Ising model on the Lieb lattice, with J₁, J₃, J₃′ and h

The infinite Lieb lattice consists of the integer points (x, y) with no odd coordinate (type A) or one (type B), with metric R² = x² + y². Each site has a spin σ = ±1, and H = Σ J σᵢσⱼ − Σ h σᵢ, counting each pair once, with couplings labelled by symmetry class.

class | R² | example | pairs per site
1 | 1 | (0,0) to (1,0), A–B | 4/3
3 | 4 | (0,0) to (2,0), A–A | 2/3
3′ | 4 | (−1,0) to (1,0), B–B, a site at its midpoint | 2/3

Bound the ground-state energy per site, E₀, for (J₁, J₃, J₃′, h) = (3, 1, 3, 4), (−2, 1, 2, 1), (3, 1, 1, 1), (−3, 1, 1, 1), (3, 1, 1, 10) and (20, −15, 21, 68).

With spatial averages M = ⟨σ⟩ and C = ⟨σᵢσⱼ⟩, the energy per site is E = (4/3)J₁C₁ + (2/3)J₃C₃ + (2/3)J₃′C₃′ − (1/3)hM_A − (2/3)hM_B. An inequality that holds in every state of a small cluster can be averaged over all the cluster's symmetry images. That makes it a linear constraint on these moments in any configuration, periodic or not. Below, a, b, c, … are the values on a cluster's sites, in order, and brackets give the classes of their pairs. Each step adds a constraint that the last optimum violates, and minimizes E again. The steps were picked from a wider search, with the final certificate known.

For (3, 1, 3, 4), E = −(4/3)M_A − (8/3)M_B + 4C₁ + (2/3)C₃ + 2C₃′. Term by term, E ≥ −32/3 at the moments (M_A, M_B, C₁, C₃, C₃′) = (1, 1, −1, −1, −1).
On the pair a (0,0), b (1,0) [types AB; in class 1], L₁ = ⟨(1−a)(1−b)⟩ = 1 − M_A − M_B + C₁ ≥ 0. It was −2 at the last optimum; now linear programming gives E ≥ −8 at (−1, 1, −1, −1, −1).
On (−1,0), (1,0) [types BB; in class 3′], L₂ = ⟨(1−a)(1−b)⟩ = 1 − 2M_B + C₃′ ≥ 0. It was −2; now E ≥ −20/3 at (0, 0, −1, −1, −1).
On the straight row a (−1,0), b (0,0), c (1,0) [types BAB; ab, bc in class 1; ac in 3′], ⟨(a+b+c)²⟩ = 3 + 4C₁ + 2C₃′ ≥ 1, as the sum is odd, so L₃ = 1 + 2C₁ + C₃′ ≥ 0. It was −2; now E ≥ −4 at (1, 0, 0, −1, −1).
On (0,0), (2,0) [types AA; in class 3], L₄ = ⟨(1−a)(1−b)⟩ = 1 − 2M_A + C₃ ≥ 0. It was −2, but (0, 1/2, −1/2, −1, 0) still reaches −4.
On (0,0), (1,0), (2,0) [types ABA; ab, bc in 1; ac in 3], (a+b+c)² ≥ 1 gives L₅ = 1 + 2C₁ + C₃ ≥ 0. It was −1; now E ≥ −32/9 at (1/3, 1/3, −1/3, −1/3, −1/3).
The certificate is E + 32/9 = (8/9)L₁ + (8/9)L₂ + (10/9)L₃ + (2/9)L₄ + (4/9)L₅, in which no term is negative. From above, a search of periodic cells suggests σ = −1 only where x − y ≡ 0 mod 3 (9-site cell). Per cell 8 of 12, 4 of 6 and 4 of 6 pairs are antiparallel, which matches the optimum, so E₀ = −32/9.
Relative to the ordering energy (a uniformly random configuration’s energy minus this one’s), 32/9, the gap went 200%, 125%, 88%, 13%, 13%, 0, and dropping one constraint reopens it to 50% (L₁), 50% (L₂), 50% (L₃), 13% (L₄) or 13% (L₅). For general couplings the multipliers are (4J₁ − 4J₃ − 4J₃′ + 3h)/9 on L₁, (4J₃ + 4J₃′ + 3h − 4J₁)/18 on L₂, (4J₁ − 4J₃ + 8J₃′ − 3h)/18 on L₃, (2J₃ + 2J₃′ − 2J₁)/9 on L₄ and (2J₁ + 4J₃ − 2J₃′)/9 on L₅. Varying h alone, the proof holds for 4/3 ≤ h ≤ 32/3. Below 4/3 the structure is beaten by σ = −1 only where x + y ≡ 0, 3 mod 4 (6-site √2×√2 cell), with moments (0, 0, 0, −1, −1). Above 32/3 it is beaten by σ = −1 only where x + y ≡ 0 mod 4 (6-site √2×√2 cell), with moments (0, 1, 0, −1, 1).

For (−2, 1, 2, 1), E = −(1/3)M_A − (2/3)M_B − (8/3)C₁ + (2/3)C₃ + (4/3)C₃′. With L₁ to L₅, E ≥ −14/3 at (0, 0, 1, −1, −1).
On the sites of L₃, (a−b+c)² ≥ 1 gives L₆ = 1 − 2C₁ + C₃′ ≥ 0. It was −2; now E ≥ −8/3 at (0, 1, 1, −1, 1).
On the sites of L₅, (a−b+c)² ≥ 1 gives L₇ = 1 − 2C₁ + C₃ ≥ 0. It was −2; now E ≥ −2 at (0, 0, 0, −1, −1).
The certificate is E + 2 = (1/3)L₂ + (1/6)L₄ + L₆ + (1/3)L₇ + (1/6)(1 + C₃). Take σ = −1 only where x + y ≡ 0, 3 mod 4 (6-site √2×√2 cell). Per cell 4 of 8, 4 of 4 and 4 of 4 pairs are antiparallel, which matches the optimum, so E₀ = −2.
Relative to the ordering energy, 2, the gap went 133%, 33%, 0, and dropping one constraint reopens it to 33% (L₂), 17% (L₄), 83% (L₆) or 33% (L₇). As C₁ = −(1/2)L₇ + (1/2)(1 + C₃), any configuration within ε of E₀ has −(3/2)ε ≤ C₁ ≤ 3ε.

For (3, 1, 1, 1), E = −(1/3)M_A − (2/3)M_B + 4C₁ + (2/3)C₃ + (2/3)C₃′. With L₁ to L₇, E ≥ −3 at (−1, 1, −1, 1, 1).
The certificate is E + 3 = (1/3)L₁ + (1/6)L₂ + (1/2)L₃ + (2/3)L₅ + (4/3)(1 + C₁). Take σ = −1 on type A and σ = +1 on type B. Per cell 4 of 4, 0 of 2 and 0 of 2 pairs are antiparallel, which matches the optimum, so E₀ = −3.
Relative to the ordering energy, 3, dropping one constraint reopens the gap to 22% (L₁), 33% (L₃) or 44% (L₅). Dropping just L₂ costs nothing. For general couplings the multipliers are h/3 on L₁, h/6 on L₂, (4J₃′ − h)/6 on L₃, 2J₃/3 on L₅ and (4J₁ − 4J₃ − 4J₃′)/3 on (1 + C₁). Varying h alone, the proof holds for 0 ≤ h ≤ 4.

For (−3, 1, 1, 1), E = −(1/3)M_A − (2/3)M_B − 4C₁ + (2/3)C₃ + (2/3)C₃′. With L₁ to L₇, E ≥ −11/3 at (1, 1, 1, 1, 1).
The certificate is E + 11/3 = (1/3)L₂ + (1/6)L₄ + (1/3)L₆ + (1/2)L₇ + (7/3)(1 − C₁). Take σ = +1 everywhere. Per cell 0 of 4, 0 of 2 and 0 of 2 pairs are antiparallel, which matches the optimum, so E₀ = −11/3.
Relative to the ordering energy, 11/3, dropping one constraint reopens the gap to 18% (L₆) or 27% (L₇). Dropping just L₂ or L₄ costs nothing. As M_A = 1 − (1/2)L₄ + (1/2)L₇ − (1 − C₁), and M_A ≤ 1 always, any configuration within ε of E₀ has 1 − 3ε ≤ M_A ≤ 1.

For (3, 1, 1, 10), E = −(10/3)M_A − (20/3)M_B + 4C₁ + (2/3)C₃ + (2/3)C₃′. With L₁ to L₇, E ≥ −20/3 at (0, 1, 0, −1, 1).
The certificate is E + 20/3 = (10/3)L₁ + (2/3)L₂ + (1/3)L₅ + 2(1 − M_B) + (1/3)(1 + C₃). Take σ = −1 only where x + y ≡ 0 mod 4 (6-site √2×√2 cell). Per cell 4 of 8, 4 of 4 and 0 of 4 pairs are antiparallel, which matches the optimum, so E₀ = −20/3.
Relative to the ordering energy, 20/3, dropping one constraint reopens the gap to 90% (L₁), 20% (L₂) or 10% (L₅). The simpler choice of σ = −1 on type A and σ = +1 on type B has moments (−1, 1, −1, 1, 1), so the certificate's nonzero term is 1 + C₃ = 2, and it lies (1/3)·2 = 2/3 above the lower bound.

For (20, −15, 21, 68), E = −(68/3)M_A − (136/3)M_B + (80/3)C₁ − 10C₃ + 14C₃′. With L₁ to L₇, E ≥ −140/3 at (1, 0, 0, 1, −1).
The certificate is E + 140/3 = (68/3)L₁ + (34/3)L₂ + 2L₃ + 10(1 − C₃) + (2/3)(1 + C₃′). Take σ = −1 only where x − y ≡ 1 mod 4 (6-site √2×√2 cell). Per cell 4 of 8, 0 of 4 and 4 of 4 pairs are antiparallel, which matches the optimum, so E₀ = −140/3.
Relative to the ordering energy, 140/3, dropping one constraint reopens the gap to 94% (L₁), 49% (L₂) or 8.6% (L₃). For general couplings the multipliers are h/3 on L₁, h/6 on L₂, (4J₁ − h)/6 on L₃, −2J₃/3 on (1 − C₃) and (2J₃′ − 2J₁)/3 on (1 + C₃′). Varying h alone, the proof holds for 0 ≤ h ≤ 80.

The searches whose results were kept took 0.2 s.